Bottom of the lowest band, from local energies, in an oblique lattice with plane group p1

A particle in the infinite continuum has H = −∇² + V, where

V = 0.5 C₁ − 0.3 C₂ − 0.2 C₃
C₁ = cos x
C₂ = sin y
C₃ = cos(x + y)

The coordinates are the phases bᵢ·r of the cell's reciprocal basis, so ∇² = ∂x² + 0.5∂x∂y + 1.5∂y², with energies in units of ħ²b₁²/2m. Reciprocal vectors G = (h, j) have integer entries, and |G|² = h² + 0.5hj + 1.5j². Bound the least energy E₀, which is measured from V's mean.

Bounds are rounded outwards (lower ones down, upper ones up). Percentages come from the printed numbers.

Term by term V ≥ −(0.5×1 + 0.3×1 + 0.2×1) = −1, and subdividing the cell proves V ≥ v = −0.885. To improve on E₀ ≥ −0.885, write H = (∇ + ∇S)†·(∇ + ∇S) + ε, with S real and periodic. Here ε = V + ∇²S − |∇S|² is the local energy of exp(−S). The first term is nonnegative and annihilates exp(−S), so min ε ≤ E₀ ≤ max ε (Barta).

Build S from C₁, C₂ and C₃. Each symmetrized wave C below has −∇²C = tC, so its coefficient in ∇Cᵢ·∇Cⱼ is that in CᵢCⱼ times (tᵢ + tⱼ − t)/2.

wave | t | size at most
C₁ | 1 | 1
C₂ | 1.5 | 1
C₃ | 3 | 1
C₄ = sin x | 1 | 1
C₅ = cos y | 1.5 | 1
C₆ = sin(x − y) | 2 | 1
C₇ = sin(x + y) | 3 | 1
C₈ = cos 2x | 4 | 1
C₉ = cos 2y | 6 | 1
C₁₀ = cos(2x + y) | 6.5 | 1
C₁₁ = sin(x + 2y) | 8 | 1
C₁₂ = cos(2x + 2y) | 12 | 1

C₁² = 1/2 + (1/2) C₈, so |∇C₁|² = 1/2 − (1/2) C₈
C₁C₂ = −(1/2) C₆ + (1/2) C₇, so ∇C₁·∇C₂ = −(1/8) C₆ − (1/8) C₇
C₁C₃ = (1/2) C₅ + (1/2) C₁₀, so ∇C₁·∇C₃ = (5/8) C₅ − (5/8) C₁₀
C₂² = 1/2 − (1/2) C₉, so |∇C₂|² = 3/4 + (3/4) C₉
C₂C₃ = −(1/2) C₄ + (1/2) C₁₁, so ∇C₂·∇C₃ = −(7/8) C₄ − (7/8) C₁₁
C₃² = 1/2 + (1/2) C₁₂, so |∇C₃|² = 3/2 − (3/2) C₁₂

For S = s₁C₁ + s₂C₂ + s₃C₃, ε has mean −0.5 s₁² − 0.75 s₂² − 1.5 s₃², and its terms include C₁ times 0.5 − s₁, C₂ times −0.3 − 1.5 s₂ and C₃ times −0.2 − 3 s₃.

The coefficients 0.5, −0.2 and −1/15 would make ∇²S cancel V. Tuned for a term-by-term estimate, S = 0.37 C₁ − 0.2 C₂ − 0.066 C₃ gives
ε = −0.104984 + 0.13 C₁ − 0.002 C₃ + 0.0231 C₄ + 0.030525 C₅ − 0.0185 C₆ − 0.0185 C₇ + 0.06845 C₈ − 0.03 C₉ − 0.030525 C₁₀ + 0.0231 C₁₁ + 0.006534 C₁₂.
The waves add up to at most 0.3813 in size, so E₀ ≥ −0.487.

Tuned for the true minimum, S = 0.31 C₁ − 0.15 C₂ − 0.067 C₃ gives
ε = −0.0716585 + 0.19 C₁ − 0.075 C₂ + 0.001 C₃ + 0.0175875 C₄ + 0.0259625 C₅ − 0.011625 C₆ − 0.011625 C₇ + 0.04805 C₈ − 0.016875 C₉ − 0.0259625 C₁₀ + 0.0175875 C₁₁ + 0.0067335 C₁₂.
At (π, π/2), ε ≈ −0.278, and subdivision proves −0.302 ≤ ε ≤ 0.26 everywhere.

Since min ε is concave in S, it can be maximized numerically, and then proved by subdivision. The listed waves join S in order of their terms' sizes in the last ε above. The shortfall is measured from the upper end of −0.15082 ≤ E₀ ≤ −0.15081, which Ritz's method and a Schur complement give in 415 fully symmetric functions (the ground state is positive, so it has that symmetry).

waves in S | rounded coefficients of C₁, C₂, C₃ | E₀ ≥ | relative shortfall | time
C₁, C₂ and C₃ | 0.31, −0.15, −0.066 | −0.301 | 99.6% | 48 ms
+ C₅, C₈ | 0.43, −0.18, −0.044 | −0.224 | 49% | 36 ms
+ C₄, C₁₀, C₁₁ | 0.43, −0.17, −0.053 | −0.206 | 37% | 57 ms
+ C₆, C₇, C₉, C₁₂ | 0.43, −0.19, −0.062 | −0.179 | 19% | 68 ms
+ 12 more from the previous row's ε | 0.45, −0.19, −0.063 | −0.166 | 10% | 0.1 s
+ 24 more from the previous row's ε | 0.46, −0.19, −0.062 | −0.1595 | 5.8% | 0.5 s

Add one wave to C₁, C₂ and C₃ and optimize again, for six of the nine others. C₄ with a rounded coefficient of 0.043 gives E₀ ≥ −0.275 (removing 17% of the shortfall), C₅ with 0.040 gives −0.264 (25%), C₈ with 0.022 gives −0.261 (27%), C₉ with −0.0083 gives −0.276 (17%), C₁₀ with −0.010 gives −0.263 (25%) and C₁₁ with 0.0062 gives −0.275 (17%).

Second-order perturbation theory gives −0.5²×(1/2)/1 − 0.3²×(1/2)/1.5 − 0.2²×(1/2)/3 ≈ −0.1617, which is provably too low, by about 7.2% of |E₀|.